Torsional levels of (E)-1-bromo-1,3-butadiene

Let φ be the C–C–C–C dihedral angle of (E)-1-bromo-1,3-butadiene (SMILES C=C/C=C/Br). In cm⁻¹, on 2π-periodic functions,

H = −(d/dφ)F(d/dφ) + V, F = 2.8 + 0.46 cos φ + 0.19 cos 2φ,
V = 1381 + 217 cos φ − 763 cos 2φ + 446 cos 3φ + 82 cos 4φ + 37 cos 5φ.

V was fitted to MP2/def2-TZVP energies along a relaxed scan (rms error 10 cm⁻¹), and F to the inverse reduced moment of inertia; the rounded numbers define H. Let E₀ < E₁ < … be the levels whose states are even in φ. Bound the ground level E₀ and the spacings above it, and find what they prove about the shape of (E)-1-bromo-1,3-butadiene. All claims are about this model, not about experiment.

Bounds, including derived ones, the tabulated min U and any figure marked "at least", are rounded outwards (lower ones down, upper ones up). Percentages come from the printed numbers.

Between 0° and 180°, V peaks at 0° (1400.0) and 101° (2318.6). The well at 38° has V = 1077.17 and V″ = 4264.7, so its harmonic quantum is √(2·3.2089·4264.7) = 165.44 and its harmonic ground level 1159.89. The well at 180° has V = 0.00 and V″ = 6896.0, so its harmonic quantum is √(2·2.5300·6896.0) = 186.80 and its harmonic ground level 93.40.

For any S(φ), Barta's inequality with exp S gives E₀ ≥ min U, where U = V − (FS′)′ − FS′². A cosine series S makes U a polynomial in cos φ, whose minimum is checked by Sturm's theorem.

S = −24.2 cos φ gives U ≈ 588.9 + 84.2 cos φ − 9.9 cos 2φ + 506.5 cos 3φ + 109.8 cos 4φ + 37.0 cos 5φ, with the minima 70.4 at 55° and 61.2 at 180°.

S = −28.074 cos φ + 2.0846 cos 2φ gives a U with the minima 92.18535 at 66° and 92.11968 at 173°.

S = −28.098449 cos φ + 2.11478 cos 2φ + 0.0159385 cos 3φ gives a U with the minima 92.12780 at 67°, 92.12774 at 168° and 92.12773 at 180°.

cosines in S | best min U found | distance to the upper bound 92.129097, relative to the zero-point energy 92.1 | time
1 | 61.2 | 34% | 80 ms
2 | 92.1196 | 0.010% | 100 ms
3 | 92.1277 | 0.0015% | 200 ms
4 | 92.129087 | 1.1×10⁻⁵% | 300 ms

Excited levels need another argument. Keep cos mφ for m ≤ M. Within the omitted waves H ≥ 2.47m², and only the first 5 of them couple back, so a finite matrix bounds every level from below. That floor passes E₄ only from m ≈ √(1156/2.47) = 21.6. The upper ends are Ritz values, and the results after this table use M = 42. Rows that would repeat the one above are left out.

M | E₀ | E₄ | time
6 | [−190, 163] | [274, 1594] | 7 ms
12 | [59, 96] | [616, 1303] | 10 ms
18 | [92.081, 92.156] | [914, 1219] | 20 ms
24 | [92.129058, 92.129139] | [1155.932563, 1155.932565] | 20 ms
30 | [92.129096, 92.129097] | [1155.932564, 1155.932565] | 30 ms

In this table Barta's bound with 4 cosines is passed at M = 30. The lowest harmonic level, 93.40, is too high by at least 1.2.

With E₁ in [451.1834, 451.1835], the spacing E₁ − E₀ is 359.05 to 359.06. The same truncation works in the other sector, where the bounds are subtracted before rounding. Among sin mφ, the lowest level is 181.97 to 181.98 above E₀. E₀ is about 1307.9 below the lowest peak, at 0°.

Which levels belong to the well at 38°? A Ritz vector's residual, over the certified distance to the neighbouring levels, bounds the error in any probability (Davis–Kahan), here by 3×10⁻⁵. The weights from 0° to 101°, with its symmetric images, are:

level | energy | weight
E₀ | [92.129096, 92.129097] | ≤ 0.001
E₁ | [451.1834, 451.1835] | ≤ 0.001
E₂ | [790.3220, 790.3221] | ≤ 0.001
E₃ | [1108.7747, 1108.7748] | ≤ 0.001
E₄ | [1155.932564, 1155.932565] | ≥ 0.999

So E₄ is the first of these levels to lie mostly in that range, and it is below the well's rim, 2318.6. That conformer of (E)-1-bromo-1,3-butadiene is 1063.8 to 1063.9 cm⁻¹ above the ground level. Against the well at 180°, the minima alone would say 1077.17, and the harmonic levels 1066.49.

Gaps and ratios use the printed bounds unless stated. Intermediate decimals and uncertified values are each rounded from full precision.